Weighted clusters for the mixed-field Ising antiferromagnet on the stacked triangular lattice, J = (0.8, 1), g = 1.5, h = 1.2

Spins 1/2 with Pauli matrices X, Y, Z sit on the infinite stacked triangular lattice (identical layers directly above each other). Its 3D cell has one site (A), and A(1,0,0) is A shifted by (1,0,0) cells. Each cell's four bonds form two symmetry classes:
class 1, J₁ = 0.8: A–A(1,0,0), A–A(0,1,0), A–A(1,−1,0) (in a layer, making sheets)
class 2, J₂ = 1: A–A(0,0,1) (between layers, making chains)
H = Σ J ZᵢZⱼ − h Σ Xᵢ − g Σ Zᵢ counts each bond once, with g = 1.5 and h = 1.2. Bound the ground-state energy per site, e.

Bounds are rounded outwards (lower ones down, upper ones up). Unless stated otherwise, gaps and percentages come from the printed numbers.

Let z₁, z₂ be the means of ⟨ZZ⟩ over each class, x that of ⟨X⟩ over the sites and m that of ⟨Z⟩ over the sites. Then e = 2.4 z₁ + z₂ − 1.2 x − 1.5 m. A site's X term anticommutes with its half of its bonds plus its Z term, of norm 4.9. Their squares add, so e ≥ −√(1.2² + 4.9²) ≥ −5.0448.

Any state bounds e from above. These repeat a unit along the given cell vectors, perhaps with commuting or disjoint gates on top, so that interval arithmetic can evaluate them on the infinite lattice.
optimized unit | repeated by | e ≤
six unentangled spins | (2,−1,0) (1,1,0) (0,0,2) | −2.1189
six spins with 24 commuting gates exp(−iθSᶻSᶻ), one a bond, in local axes | (2,−1,0) (1,1,0) (0,0,2) | −2.1419
one 6-site cluster | (2,−1,0) (1,1,0) (0,0,2) | −2.1277
one 6-site cluster joined by one 4-site and one 2-site gate | (2,−1,0) (1,1,0) (0,0,2) | −2.1383

For Anderson's cluster bound, spread one cell's total couplings, 2.4 for z₁, 1 for z₂, −1.2 for x and −1.5 for m, over the matching terms in a cluster, to make an operator W. Averaged over its symmetry copies, ⟨W⟩ = e in the ground state, so e ≥ λ for its lowest eigenvalue λ. The weights can be tuned, and other terms added with weights that cancel over equivalent places, since neither changes that average. These are six of 39 clusters tried with tuned weights, each the best trade-off of bound and simplicity in its size range, except III, picked as a weaker contrast:
I, a class-2 bond with three of its 14 neighbours: A, A(0,0,1), A(−1,0,0), A(0,−1,0), A(−1,1,0)
II, A with six of its eight neighbours: A, A(0,−1,0), A(−1,1,0), A(0,1,0), A(1,−1,0), A(0,0,1), A(0,0,−1)
III, a square with four of its 20 neighbours: A, A(1,0,0), A(1,0,1), A(0,0,1), A(0,0,−1), A(1,0,−1), A(0,0,2), A(1,0,2)
IV, A with its eight neighbours: A, A(0,0,1), A(0,0,−1), A(1,0,0), A(−1,0,0), A(0,1,0), A(0,−1,0), A(1,−1,0), A(−1,1,0)
V, A with its eight neighbours and two further sites: A, A(0,0,1), A(0,0,−1), A(0,0,2), A(0,0,−2), A(1,0,0), A(−1,0,0), A(0,1,0), A(0,−1,0), A(1,−1,0), A(−1,1,0)
VI, A with its eight neighbours and four further sites: A, A(0,0,1), A(0,0,−1), A(0,0,2), A(0,0,−2), A(0,0,3), A(0,0,−3), A(1,0,0), A(−1,0,0), A(0,1,0), A(0,−1,0), A(1,−1,0), A(−1,1,0)

The table has certified lower bounds on e, with the number of free weights in brackets. The gap is from a row's best bound to the best trial state's energy, relative to that energy's magnitude, 2.1419.
cluster | sites | bonds by class | equal weights | tuned weights | added pair terms | added three-site terms | gap | seconds
I | 5 | 5+1 | −2.9720 | −2.3122 (8) | −2.2794 (24) | −2.2704 (60) | 6.0% | 0.3
II | 7 | 6+2 | −3.1462 | −2.2652 (5) | −2.2325 (11) | −2.2303 (15) | 4.1% | 0.7
III | 8 | 4+6 | −3.5147 | −3.5128 (4) | −3.5128 (18) | −3.5128 (82) | 64% | 0.7
IV | 9 | 12+2 | −2.8455 | −2.2322 (5) | −2.2155 (11) | −2.2101 (25) | 3.2% | 2
V | 11 | 12+4 | −2.5060 | −2.2213 (8) | −2.1944 (25) | −2.1861 (67) | 2.1% | 24
VI | 13 | 12+6 | −2.5817 | −2.2191 (11) | −2.1893 (49) | not run | 2.2% | 18
On V, tuned weights close 78% of the gap from −2.5060, added pair terms 7.4% and added three-site terms 2.3%. The 7 sites of II beat the 8 of III by 1.2825.

Number the sites of V from 1 to 11. Each row's terms share its weight evenly.
for | terms | equal weight | mean in a ground state of that W | tuned weight
z₁ | 1–6, 1–7, 1–8, 1–9, 1–10, 1–11 | 1.2 | −0.013 | 1.652
z₁ | 6–8, 6–10, 7–9, 7–11, 8–11, 9–10 | 1.2 | −0.908 | 0.748
z₂ | 1–2, 1–3 | 0.5 | −0.929 | 0.876
z₂ | 2–4, 3–5 | 0.5 | −0.911 | 0.124
x | 1 | −6/55 | 0.190 | −0.659
x | 2, 3 | −12/55 | 0.319 | −0.274
x | 4, 5 | −12/55 | 0.297 | −0.031
x | 6, 7, 8, 9, 10, 11 | −36/55 | 0.303 | −0.236
m | 1 | −3/22 | 0.974 | −0.657
m | 2, 3 | −3/11 | −0.938 | −0.566
m | 4, 5 | −3/11 | 0.948 | −0.055
m | 6, 7, 8, 9, 10, 11 | −9/11 | −0.011 | −0.222
Equal weights let m be −0.938 on site 2 but 0.974 on the equivalent site 1. Tuning gives these two terms the weights −0.28 and −0.66, and both means become 0.125 in a mixture of the tuned W's lowest states. With these rounded weights, interval Cholesky factorization proves W ≥ −2.2213, so e ≥ −2.2213.

That optimum still tells apart operators that the lattice makes equivalent. Added terms equalize the sets (a), (b) and (c) in turn, each the best of up to four tried, using three of the 17 further free weights.
set | added terms | mean just before its turn | weight
(a) | X₂Z₆, X₂Z₇, X₂Z₈, X₂Z₉, X₂Z₁₀, X₂Z₁₁, X₃Z₆, X₃Z₇, X₃Z₈, X₃Z₉, X₃Z₁₀, X₃Z₁₁ | −0.021 | −0.148
(a) | Z₂X₆, Z₃X₆, Z₂X₇, Z₃X₇, Z₂X₈, Z₃X₈, Z₂X₉, Z₃X₉, Z₂X₁₀, Z₃X₁₀, Z₂X₁₁, Z₃X₁₁ | 0.081 | 0.148
(b) | Y₁Y₆, Y₁Y₈, Y₁Y₁₀, Y₁Y₇, Y₁Y₉, Y₁Y₁₁ | 0.056 | −0.107
(b) | Y₇Y₉, Y₇Y₁₁, Y₆Y₈, Y₉Y₁₀, Y₆Y₁₀, Y₈Y₁₁ | 0.143 | 0.107
(c) | Z₁Z₄, Z₁Z₅ | 0.652 | −0.099
(c) | Z₂Z₃ | 0.728 | 0.099
The twelve earlier weights are now 1.624, 0.776, 0.95, 0.05, −0.678, −0.163, −0.044, −0.315, −0.653, −0.621, −0.026, −0.2. With this rounding, W ≥ −2.2064, so e ≥ −2.2064, a gain of 0.0149. With unrounded weights, the three steps bring 44%, 29% and 28% of the gain (101% in all, owing to rounding). The table's −2.1944 comes from a separate certificate, with all 25 free weights tuned to seven decimals.

The best lower bound is the table's entry for V with added three-site terms, whose certificate isn't printed. So −2.1861 ≤ e ≤ −2.1419, which is 0.0230 to 0.0672 below the unentangled state's −2.1189. Diagonalizing 16 sites with periods (2,0,1) (2,−2,−1) (0,2,−2) gives an uncertified −2.0390, which the upper bound rules out for the infinite lattice.
uncertified mean | optimum of cluster V | best trial state | difference × coefficient in e
z₁ | −0.3066 | −0.3044 | 0.0053
z₂ | −0.6554 | −0.6996 | −0.0442
x | 0.5192 | 0.4685 | 0.0608
m | 0.1145 | 0.0997 | 0.0222
The last column adds up to 0.0441, which differs from cluster V's gap of 0.0442 owing to rounding.

Retuning cluster V, without added terms, at other values of h gives these bounds, beside its uncertified means:
h | e ≥ | z₁ | z₂ | x | m
0.45 | −1.8871 | −0.33 | −0.81 | 0.34 | 0.09
0.7 | −1.9826 | −0.33 | −0.74 | 0.42 | 0.11
0.95 | −2.0951 | −0.32 | −0.69 | 0.48 | 0.12
1.45 | −2.3600 | −0.30 | −0.61 | 0.58 | 0.13
1.7 | −2.5108 | −0.28 | −0.57 | 0.63 | 0.13
2.2 | −2.8475 | −0.25 | −0.48 | 0.72 | 0.13
Used as a trial state at another h, the original ground state has energy e + (−x)(h − 1.2), which can't be below that row's bound. Since e ≤ −2.1419, h = 2.2 gives x ≤ (−2.8475 + 2.1419)/(−1) ≤ 0.706 and h = 0.45 gives x ≥ (−1.8871 + 2.1419)/0.75 ≥ 0.339.